A moment hierarchy for spins 1 on a 15-site fragment of the square lattice

All 15 sites have spin s = 1. H = Σ J Sᵢ·Sⱼ over 20 bonds:
J = 1 on the path 6–7–…–10, 1–2, 1–3, 2–4, 3–4, 3–8, 4–5, 4–9, 5–10, 6–11, 7–12, 8–13, 11–12, 12–13, 12–14, 13–15, 14–15
It has 1.4×10⁷ states and 8 site symmetries. Enclose its ground-state energy E₀.

Bounds are rounded outwards (lower ones down, upper ones up). Gaps and percentages come from the printed bounds.

Luttinger–Tisza. As a matrix, J + diag(μ) ⪰ 0 for μ = 2 on {1,2,5,6,10,11,14,15}, 3 on {3,7,9,13} and 4 on {4,8,12}. Then H + ½Σ μSᵢ² is a sum of squares, and E₀ ≥ −½Σ μ s(s+1) = −½(8×2×2 + 4×3×2 + 3×4×2) ≥ −40.000. With s² instead, unentangled states have ⟨H⟩ ≥ −20.000.

Or split H into solvable pieces and their symmetry images, and add up the minima. S(A) sums the spins on the sites A:
  S₄·S(2,3,5,9) ≥ −1×(4 + 1) = −5; likewise S₁₂·S(7,11,13,14)
  S₈·S(3,7,9,13) ≥ −1×(4 + 1) = −5
  S₁·S(2,3) ≥ −1×(2 + 1) = −3; likewise S₆·S(7,11), S₁₀·S(5,9) and S₁₅·S(13,14)
So E₀ ≥ −2×5 − 5 − 4×3 = −27. Luttinger–Tisza's optimum would make S₄·S(2,3,5,9) ≈ −8.0, below its minimum.

Singlets on 1–3, 4–9, 5–10, 6–11, 7–8, 12–14, 13–15 give E₀ ≤ −7×2 = −14.

Matrix-product states of spin 1 keeping 10, 30 and 100 multiplets (2 s) certify E₀ ≤ −25.604, −25.629 and −25.629. From below, minimize ⟨H⟩ over moments that obey ⟨O†O⟩ ≥ 0 for O in a growing span of operators, and two commutator conditions that any ground state meets. Quadratics are Sᵢ·Sⱼ, Sᵢ×Sⱼ and the symmetric traceless tensors SᵢᵃSⱼᵇ (also with i = j). Gaps are relative to the best trial energy, −25.629:
  the identity and the 15 spins, which is Luttinger–Tisza with the best μ (26 moments, <0.1 s): E₀ ≥ −40.000, gap 56%
  + quadratics on the 20 bonds (196 moments, <0.1 s): E₀ ≥ −26.438, gap 3.2%
  + quadratics on 46 pairs within distance 2 (527 moments, 0.3 s): E₀ ≥ −25.928, gap 1.2%
  + quadratics on all 105 pairs (957 moments, 2 s): E₀ ≥ −25.814, gap 0.72%
  + ⟨[H, Sᵢ·Sⱼ×Sₖ]⟩ = 0 (957 moments, 2 s): E₀ ≥ −25.792, gap 0.64%
  + ⟨[O†, [H, O]]⟩ ≥ 0 (957 moments, 6 s): E₀ ≥ −25.764, gap 0.53%
  + Sᵢ(Sⱼ·Sₖ) and Sᵢ·Sⱼ×Sₖ on connected sites (2565 moments, 12 s): E₀ ≥ −25.662, gap 0.13%
So −1.7108 ≤ E₀/15 ≤ −1.7086. Entanglement gains at least −20 + 25.629 = 5.629, and the enclosure's width, 0.033, is 0.59% of that.

The quadratics gain 14.186 in reaching −25.814. That bound falls to −26.767 (7% of the gain lost) without Sᵢ·Sⱼ, falls to −30.799 (35% of the gain lost) without Sᵢ×Sⱼ and barely changes without the tensors.

Uncertified mean ⟨Sᵢ·Sⱼ⟩ in the last relaxation (trial state in brackets), for 44 of the 105 pairs:
  distance 1: −1.526 (−1.525) on 4 pairs like 1–2, −1.351 (−1.347) on 4 pairs like 1–3, −1.214 (−1.214) on 4 pairs like 2–4, −1.180 (−1.179) on 4 pairs like 3–4, −1.144 (−1.142) on 4 pairs like 3–8
  distance 2: 0.918 (0.919) on 4 pairs like 1–4, 0.773 (0.776) on 4 pairs like 1–8
  distance 3: −0.781 (−0.785) on 4 pairs like 1–5
  distance 4: 0.511 (0.522) on 4 pairs like 1–6
  distance 5: −0.530 (−0.543) on 8 pairs like 1–11
The pieces' gap of 5.3% arises as the trial state's unrounded correlations give S₄·S(2,3,5,9) ≈ −4.79 against −5, S₈·S(3,7,9,13) ≈ −4.57 against −5 and S₁·S(2,3) ≈ −2.87 against −3.

With ⟨H⟩ at most the trial energy, quadratics and commutators certify that in any ground state ⟨Sᵢ·Sⱼ⟩, averaged over the 4 pairs like 3–8, is in [−1.177, −1.099], below the unentangled limit −1. Likewise 1.3 ≤ S(S+1) ≤ 3.1, so the total spin is 1. As no loop is frustrated, Lieb–Mattis agrees.